Temple's inequality by Wick ordering in three dimensions

(a) A particle in three dimensions has H = −∇² + V with V = x⁴/4 + 2x²z² + y⁴ + y²z²/4 − x²y/10 + x² + z² (ħ²/2m = 1). E₀ is its lowest energy. Enclose E₀ from the mean and variance of H in a Gaussian.
(b) As in (a), with V = x⁴/4 + 2x²z² + y⁴ + y²z²/4 − x²y/10 + x² + y² + z².

Bounds are rounded outwards (lower ones down, upper ones up), and energy variances are rounded up. Gaps and percentages come from the rounded numbers as printed.

(a) The ground state is unchanged by every reversal of coordinates that keeps V; let E₁ be the next such level. With V₀ = x² + 9y²/4 + z²,
  V − V₀ = (1/4)(x² − y²/10 − 1/10)² + (399/400)(y² − 451/399)² + (1/20)(xy − x)² + 2x²z² + y²z²/4 − 1019/798
V₀'s first such excited state is the one that grows as y times its Gaussian, at 1 + 3/2 + 1 + 3 = 13/2, so E₁ ≥ 13/2 − 1019/798 > 26/5 = ρ. If E₁ ≥ ρ, then (H − E₀)(H − ρ) ≥ 0, so a state of mean energy η < ρ and variance σ² gives Temple's bounds η − σ²/(ρ − η) ≤ E₀ ≤ η.

If a Gaussian φ² gives x the variance α, the Wick powers :x²: = x² − α, :x³: = x³ − 3αx and :x⁴: = x⁴ − 6αx² + 3α² are orthogonal, with ⟨(:xⁿ:)²⟩ = n!αⁿ. Mixed powers are their products. In them, the constant term of Hφ/φ is η and the rest gives σ².

Take φ = e^(−x² − y² − z²/2), with variances (1/4, 1/4, 1/2). Then
  Hφ/φ = x⁴/4 + 2x²z² + y⁴ + y²z²/4 − x²y/10 − 3x² − 4y² + 5
    = (1/4):x⁴: + 2:x²z²: + :y⁴: + (1/4):y²z²: − (1/10):x²y: − (13/8):x²: − (19/8):y²: + (9/16):z²: − (1/40):y: + 241/64
  σ² = (1/4)²(3/32) + 2²(1/16) + (3/32) + (1/4)²(1/16) + (1/10)²(1/32) + (13/8)²(1/8) + (19/8)²(1/8) + (9/16)²(1/2) + (1/40)²(1/4) ≤ 1.55
with 45% of that from :y²:. So η = 241/64 and E₀ ≥ 241/64 − 1.55/(26/5 − 241/64) = 78875/29376 > 2.685.

Take φ = e^(−3x²/4 − 3y²/4 − 3z²/4), with variances (1/3, 1/3, 1/3). Then
  Hφ/φ = x⁴/4 + 2x²z² + y⁴ + y²z²/4 − x²y/10 − 5x²/4 − 9y²/4 − 5z²/4 + 9/2
    = (1/4):x⁴: + 2:x²z²: + :y⁴: + (1/4):y²z²: − (1/10):x²y: − (1/12):x²: − (1/6):y²: − (1/2):z²: − (1/30):y: + 43/12
  σ² = (1/4)²(8/27) + 2²(4/81) + (8/27) + (1/4)²(4/81) + (1/10)²(2/27) + (1/12)²(2/9) + (1/6)²(2/9) + (1/2)²(2/9) + (1/30)²(1/3) ≤ 0.58
with 51% of that from :y⁴:. So η = 43/12 and E₀ ≥ 43/12 − 0.58/(26/5 − 43/12) = 18767/5820 > 3.224.

So 3.224 ≤ E₀ ≤ 3.584, a gap of 10% of the zero-point energy. Numerically (uncertified) E₀ ≈ 3.5327. On the same scale the lower bounds 2.685 and 3.224 miss it by 24% and 8.7%, and the upper bounds 3.766 and 3.584 by 6.6% and 1.5%.

(b) With V₀ = x² + 9y²/4 + z²,
  V − V₀ = (1/4)(x² − y/5)² + (y² − 3/4)² + 2x²z² + y²z²/4 + 6y²/25 − 9/16
V₀'s first such excited state is the one that grows as y times its Gaussian, at 1 + 3/2 + 1 + 3 = 13/2, so E₁ ≥ 13/2 − 9/16 > 59/10 = ρ.

Take φ = e^(−x² − y² − z²/2), with variances (1/4, 1/4, 1/2). Then
  Hφ/φ = x⁴/4 + 2x²z² + y⁴ + y²z²/4 − x²y/10 − 3x² − 3y² + 5
    = (1/4):x⁴: + 2:x²z²: + :y⁴: + (1/4):y²z²: − (1/10):x²y: − (13/8):x²: − (11/8):y²: + (9/16):z²: − (1/40):y: + 257/64
  σ² = (1/4)²(3/32) + 2²(1/16) + (3/32) + (1/4)²(1/16) + (1/10)²(1/32) + (13/8)²(1/8) + (11/8)²(1/8) + (9/16)²(1/2) + (1/40)²(1/4) ≤ 1.08
with 31% of that from :x²:. So η = 257/64 and E₀ ≥ 257/64 − 1.08/(59/10 − 257/64) = 73807/21440 > 3.442.

Take φ = e^(−5x²/6 − 5y²/6 − 2z²/3), with variances (3/10, 3/10, 3/8). Then
  Hφ/φ = x⁴/4 + 2x²z² + y⁴ + y²z²/4 − x²y/10 − 16x²/9 − 16y²/9 − 7z²/9 + 14/3
    = (1/4):x⁴: + 2:x²z²: + :y⁴: + (1/4):y²z²: − (1/10):x²y: − (26/45):x²: + (167/1440):y²: − (37/360):z²: − (3/100):y: + 3743/960
  σ² = (1/4)²(243/1250) + 2²(81/1600) + (243/1250) + (1/4)²(81/1600) + (1/10)²(27/500) + (26/45)²(9/50) + (167/1440)²(9/50) + (37/360)²(9/32) + (3/100)²(3/10) ≤ 0.479
with 42% of that from :x²z²:. So η = 3743/960 and E₀ ≥ 3743/960 − 0.479/(59/10 − 3743/960) > 3.659.

So 3.659 ≤ E₀ ≤ 3.899, a gap of 6.2% of the zero-point energy. Numerically (uncertified) E₀ ≈ 3.8595. On the same scale the lower bounds 3.442 and 3.659 miss it by 11% and 5.2%, and the upper bounds 4.016 and 3.899 by 4.1% and 1.0%.